A renormalized lower bound for the spin-1 XYZ chain with a Dzyaloshinskii–Moriya term

Each site n ∈ ℤ has a spin Sₙ of length 1 (ħ = 1), and

H = Σₙ [SˣₙSˣₙ₊₁ + 0.5 SʸₙSʸₙ₊₁ + 1.5 SᶻₙSᶻₙ₊₁ + 0.25 (SᶻₙSˣₙ₊₁ − SˣₙSᶻₙ₊₁)].

Bound the ground-state energy per site, e, by consistent marginals that a matrix-product tensor compresses.

Bounds are rounded outwards (lower ones down, upper ones up). Gaps come from the printed numbers.

Turning every second spin by π about y makes the summand −SˣₙSˣₙ₊₁ + 0.5 SʸₙSʸₙ₊₁ − 1.5 SᶻₙSᶻₙ₊₁ − 0.25 SᶻₙSˣₙ₊₁ + 0.25 SˣₙSᶻₙ₊₁, and all below is in that frame. Take the matrix-product state with A(+) = [[7, 0], [0, 1]], A(0) = [[0, −3], [−3, 0]] and A(−) = [[0, 0], [0, 2]]. On the entries 11, 12, 22 of a symmetric M, its transfer map M → ΣAMAᵀ is [[49, 0, 9], [0, 16, 0], [9, 0, 5]], with leading eigenvalue 27 + √565 ≈ 50.77. Contracting with the fixed point [[0.836, 0], [0, 0.164]] (shown rounded) on both sides gives ⟨SˣₙSˣₙ₊₁⟩ = 0.19366, ⟨SʸₙSʸₙ₊₁⟩ = −0.17411, ⟨SᶻₙSᶻₙ₊₁⟩ = 0.89695, ⟨SᶻₙSˣₙ₊₁⟩ = 0.00000 and ⟨SˣₙSᶻₙ₊₁⟩ = 0.00000, so e ≤ −1.6261. Bond dimension χ = 48 gives e ≤ −1.6328. The best product state found has −1.5000, which puts the correlation energy at about 0.1328. Gaps to −1.6328, in brackets below, are fractions of that.

Minimizing the energy over density matrices of a window whose left and right marginals agree gives e ≥ −2.071 on 2 sites (330%), −1.698 on 3 (49%), −1.665 on 4 (24%) and −1.644 on 5 (8.4%), the last in 12 s.

Beyond four sites, keep only ω = (1⊗W⊗1)ρ(1⊗W⊗1)ᵀ, of side 9χ², where W sends the inner spins to the product of their matrices: ++ → [[49, 0], [0, 1]], +0 → [[0, −21], [−3, 0]], +− → [[0, 0], [0, 2]], 0+ → [[0, −3], [−21, 0]], 00 → [[9, 0], [0, 9]], 0− → [[0, −6], [0, 0]], −+ → [[0, 0], [0, 2]], −0 → [[0, 0], [−6, 0]], −− → [[0, 0], [0, 4]], and so on. If R and L multiply in one more spin's matrix on the right and on the left, the next length's ω′ ⪰ 0 has tr_right ω′ = (1⊗R)ω(1⊗R)ᵀ and tr_left ω′ = (L⊗1)ω(L⊗1)ᵀ. The true state meets all these conditions whatever the tensor, so each entry below is a lower bound on e. A column ends when it stalls, closes the gap or grows costly.

sites | side of ρ | the tensor above | a χ = 3 tensor with energy −1.6320
6 | 729 | −1.6396 (5.1%), 0.6 s | −1.6381 (4.0%), 3 s
8 | 6561 | −1.6376 (3.6%), 0.5 s | −1.6351 (1.7%), 5 s
12 | 3¹² | −1.6374 (3.5%), 1 s | −1.6348 (1.5%), 11 s
16 | 3¹⁶ | −1.6374 (3.5%), 1 s | −1.6348 (1.5%), 15 s

Compression leaves a gap of 0.0020 at best in this table, 5.6 times smaller than the 0.0112 of five full sites. A random χ = 2 tensor gives −1.646 (9.9%) on 12 sites. Altogether −1.6348 ≤ e ≤ −1.6328. The lower bound comes from the table's entry for 16 sites and χ = 3, and the upper from the state with χ = 48, by separate certificates that are not printed.

uncertified mean, in the turned frame | optimum on 16 sites, χ = 3 | a trial state of large χ
SˣₙSˣₙ₊₁ | 0.2077 | 0.1974
SʸₙSʸₙ₊₁ | −0.1799 | −0.1724
SᶻₙSᶻₙ₊₁ | 0.8901 | 0.8987
SᶻₙSˣₙ₊₁ | 0.0040 | 0.0021
SˣₙSᶻₙ₊₁ | −0.0040 | −0.0021